Concavity between exact solutions for a hindered plane rotor

(a) A plane rotor has H = −d²/dθ² + V with V = −1/2 − (7/3) cos θ − (1/2) cos 2θ, on 2π-periodic functions and in units of its rotational constant. E₀ is its lowest energy. Enclose E₀ using nearby potentials whose lowest states are known in closed form.
(b) As in (a), with V = −9/8 − (7/2) cos θ − (9/8) cos 2θ.
(c) As in (a), with V = −9/2 − 7 cos θ − (9/2) cos 2θ.

Bounds, including those on roots, are rounded outwards (lower ones down, upper ones up). Gaps and percentages come from the rounded numbers as printed.

(a) The ground state has no node, so work among states even in θ. With c = cos θ ∈ [−1, 1], V = −c² − 7c/3.

Let λ be the coefficient of c in V, here −7/3. The lowest level E(λ) is a minimum of linear functions, so it is concave. With φ = e^c,
  Hφ = [(λ + 1)c − 1]φ
  H(cφ) = [(λ + 3)c² − 2]φ
  H(c²φ) = [(λ + 5)c³ + 3c² − 4c − 2]φ
At λ = −2N − 1, H keeps polynomials of degree N in c, times φ. The N + 1 eigenfunctions so found have at most N nodes in 0 < θ < π, so they are the lowest.

N = 0, λ = −1: E = −1.

N = 1, λ = −3: the matrix [[−1, −2], [−2, 0]] has the characteristic polynomial E² + E − 4, with lowest root −1/2 − √17/2, between −2.5616 and −2.5615.

N = 2, λ = −5: the matrix [[−1, −2, −2], [−4, 0, −4], [0, −2, 3]] has the characteristic polynomial E³ − 2E² − 19E + 32, with lowest root between −4.2474 and −4.2473.

The chord from N = 0 to 1 lies under the curve, so E₀ ≥ (1/3)(−1) + (2/3)(−2.5616) ≥ −2.0411. The chord from N = 2 to 1, continued, lies over it: E₀ ≤ (4/3)(−2.5615) − (1/3)(−4.2474) ≤ −1.9995.

A trial state does better. Take ψ = 1 + 2c + 4c²/3, so that ψ′ = (−8c/3 − 2) sin θ. Averaging over the normalized measure, ⟨cⁿ⁺²⟩/⟨cⁿ⟩ = (n + 1)/(n + 2) and odd moments vanish, so ⟨c²⟩ = 1/2, ⟨c⁴⟩ = 3/8 and ⟨c⁶⟩ = 5/16. Then
  norm = ⟨16c⁴/9 + 16c³/3 + 20c²/3 + 4c + 1⟩ = 2/3 + 10/3 + 1 = 5
  kinetic = ⟨−64c⁴/9 − 32c³/3 + 28c²/9 + 32c/3 + 4⟩ = −8/3 + 14/9 + 4 = 26/9
  potential = ⟨−16c⁶/9 − 256c⁵/27 − 172c⁴/9 − 176c³/9 − 31c²/3 − 7c/3⟩ = −5/9 − 43/6 − 31/6 = −116/9
and E₀ ≤ (26/9 − 116/9)/5 = −2.

So −2.0411 ≤ E₀ ≤ −2.0000, a gap of 3.1% of the zero-point energy (1.31). Numerically (uncertified) E₀ ≈ −2.01885. On the same scale the lower bound misses it by 1.7%, and the upper bounds −1.9995 and −2.0000 by 1.5% and 1.4%.

(b) With c = cos θ ∈ [−1, 1], V = −9c²/4 − 7c/2.

Let λ be the coefficient of c in V, here −7/2. With φ = e^(3c/2),
  Hφ = [(λ + 3/2)c − 9/4]φ
  H(cφ) = [(λ + 9/2)c² − 5c/4 − 3]φ
  H(c²φ) = [(λ + 15/2)c³ + 7c²/4 − 6c − 2]φ
At λ = −3N − 3/2, H keeps polynomials of degree N in c, times φ.

N = 0, λ = −3/2: E = −9/4.

N = 1, λ = −9/2: the matrix [[−9/4, −3], [−3, −5/4]] has the characteristic polynomial E² + 7E/2 − 99/16, with lowest root −7/4 − √37/2, between −4.7914 and −4.7913.

N = 2, λ = −15/2: the matrix [[−9/4, −3, −2], [−6, −5/4, −6], [0, −3, 7/4]] has the characteristic polynomial E³ + 7E²/4 − 629E/16 + 1413/64, with lowest root between −7.4361 and −7.436.

The chord from N = 0 to 1 lies under the curve, so E₀ ≥ (1/3)(−2.25) + (2/3)(−4.7914) ≥ −3.9443. The chord from N = 2 to 1, continued, lies over it: E₀ ≤ (4/3)(−4.7913) − (1/3)(−7.4361) ≤ −3.9097.

A rough trial state does no better. Take ψ = 1 + 3c + 2c², so that ψ′ = (−4c − 3) sin θ. Averaging over the normalized measure, ⟨cⁿ⁺²⟩/⟨cⁿ⟩ = (n + 1)/(n + 2) and odd moments vanish, so ⟨c²⟩ = 1/2, ⟨c⁴⟩ = 3/8 and ⟨c⁶⟩ = 5/16. Then
  norm = ⟨4c⁴ + 12c³ + 13c² + 6c + 1⟩ = 3/2 + 13/2 + 1 = 9
  kinetic = ⟨−16c⁴ − 24c³ + 7c² + 24c + 9⟩ = −6 + 7/2 + 9 = 13/2
  potential = ⟨−9c⁶ − 41c⁵ − 285c⁴/4 − 59c³ − 93c²/4 − 7c/2⟩ = −45/16 − 855/32 − 93/8 = −1317/32
and E₀ ≤ (13/2 − 1317/32)/9 = −1109/288 < −3.8506.

So −3.9443 ≤ E₀ ≤ −3.9097, a gap of 1.9% of the zero-point energy (1.82). Numerically (uncertified) E₀ ≈ −3.92749. On the same scale the lower bound misses it by 0.92%, and the upper bounds −3.9097 and −3.8506 by 0.98% and 4.2%.

(c) With c = cos θ ∈ [−1, 1], V = −9c² − 7c.

Let λ be the coefficient of c in V, here −7. With φ = e^(3c),
  Hφ = [(λ + 3)c − 9]φ
  H(cφ) = [(λ + 9)c² − 8c − 6]φ
  H(c²φ) = [(λ + 15)c³ − 5c² − 12c − 2]φ
At λ = −6N − 3, H keeps polynomials of degree N in c, times φ.

N = 0, λ = −3: E = −9.

N = 1, λ = −9: the matrix [[−9, −6], [−6, −8]] has the characteristic polynomial E² + 17E + 36, with lowest root −17/2 − √145/2, between −14.5208 and −14.5207.

N = 2, λ = −15: the matrix [[−9, −6, −2], [−12, −8, −12], [0, −6, −5]] has the characteristic polynomial E³ + 22E² + 13E − 504, with lowest root between −20.1069 and −20.1068.

The chord from N = 0 to 1 lies under the curve, so E₀ ≥ (1/3)(−9) + (2/3)(−14.5208) ≥ −12.6806. The chord from N = 2 to 1, continued, lies over it: E₀ ≤ (4/3)(−14.5207) − (1/3)(−20.1069) ≤ −12.6586.

A rough trial state does no better. Take ψ = 1 + 11c + 12c², so that ψ′ = (−24c − 11) sin θ. Averaging over the normalized measure, ⟨cⁿ⁺²⟩/⟨cⁿ⟩ = (n + 1)/(n + 2) and odd moments vanish, so ⟨c²⟩ = 1/2, ⟨c⁴⟩ = 3/8 and ⟨c⁶⟩ = 5/16. Then
  norm = ⟨144c⁴ + 264c³ + 145c² + 22c + 1⟩ = 54 + 145/2 + 1 = 255/2
  kinetic = ⟨−576c⁴ − 528c³ + 455c² + 528c + 121⟩ = −216 + 455/2 + 121 = 265/2
  potential = ⟨−1296c⁶ − 3384c⁵ − 3153c⁴ − 1213c³ − 163c² − 7c⟩ = −405 − 9459/8 − 163/2 = −13351/8
and E₀ ≤ (265/2 − 13351/8)/(255/2) = −241/20 = −12.05.

So −12.6806 ≤ E₀ ≤ −12.6586, a gap of 0.66% of the zero-point energy (3.33). Numerically (uncertified) E₀ ≈ −12.67159. On the same scale the lower bound misses it by 0.27%, and the upper bounds −12.6586 and −12.0500 by 0.39% and 19%.